Sums of squares for a spin-½ chain of period two with XXZ, ZZ and X terms

Each cell n ∈ ℤ has two spins ½, with Pauli matrices (Xₙ, Yₙ, Zₙ) and (X′ₙ, Y′ₙ, Z′ₙ), and

H = Σₙ [−X′ₙXₙ₊₁Z′ₙ₊₁ + ZₙZ′ₙ + 2 X′ₙ].

Bound the ground-state energy per cell, e, by writing H as a constant plus squares.

Bounds are rounded outwards (lower ones down, upper ones up). Gaps come from the printed numbers, unless stated otherwise.

Term by term, e ≥ −4. Anticommuting terms do better: (−X′₁X₂Z′₂ + Z₂Z′₂ + 2X′₂)² = 6, so e ≥ −√6 ≥ −2.450.

A square A†A has a nonnegative mean, and a Pauli string's lies in [−1, 1]. Write ≃ for equality once summed over translates.
A = 5 + 4X′₂ + 2Z₂Z′₂ − 2X′₁X₂Z′₂ has A†A = 49 + 40X′₂ + 20Z₂Z′₂ − 20X′₁X₂Z′₂ ≃ 49 + 40X′₁ + 20Z₁Z′₁ − 20X′₁X₂Z′₂.
The summand of H is then ≃ 0.05 A†A − 2.45, so e ≥ −2.45. That does no better than the anticommuting sets.

Matrix-product states of bond dimension χ give e ≤ −2.417589 (χ = 2) and −2.417591 (χ = 4 to 32). The best product state found has −2.393540, which puts the correlation energy at about 0.024051. Gaps to −2.417591 below are fractions of that.

A semidefinite program finds the best squares built from all strings, of limited length, in a window of sites (ordered 1, 1′, 2, …), with leftover terms of H bounded by their size:

most factors | most sites spanned | window | strings | e ≥ | gap | time
1 | 1 | 4 | 13 | −3.237 | 34× | 0.02 s
1 | 1 | 12 | 37 | −3.237 | 34× | 0.02 s
2 | 2 | 4 | 40 | −2.450 | 135% | 0.03 s
2 | 2 | 10 | 112 | −2.4276 | 42% | 0.06 s
2 | 3 | 6 | 100 | −2.4263 | 36% | 0.06 s
3 | 3 | 4 | 112 | −2.450 | 135% | 0.05 s
3 | 3 | 6 | 208 | −2.4187 | 4.6% | 0.2 s
2 | 3 | 10 | 184 | −2.4253 | 32% | 0.09 s
3 | 3 | 8 | 304 | −2.41795 | 1.5% | 0.2 s
3 | 3 | 12 | 496 | −2.41792 | 1.4% | 0.7 s
3 | 4 | 6 | 397 | −2.4187 | 4.6% | 0.4 s
4 | 4 | 6 | 640 | −2.4187 | 4.6% | 1 s
4 | 4 | 8 | 1024 | −2.417687 | 0.40% | 5 s

So −2.417687 ≤ e ≤ −2.417591. The lower bound comes from the row (4, 4, 8), by a separate certificate that is not printed. The row (3, 3, 12) falls from −2.41792 to −2.41823 when the squares may not use ZₙY′ₙ anywhere, −2.41803 without X′ₙXₙ₊₁Z′ₙ₊₁, −2.41799 without ZₙZ′ₙ, −2.41799 without X′ₙ and −2.41796 without the identity. Dropping ZₙX′ₙ, Y′ₙ or Zₙ alone widens its unrounded gap by under 5%. Other strings, which it uses no more than these, were not tested.

uncertified mean | best row's optimum | trial state
X′ₙXₙ₊₁Z′ₙ₊₁ | 0.331 | 0.331
ZₙZ′ₙ | −0.391 | −0.391
X′ₙ | −0.848 | −0.848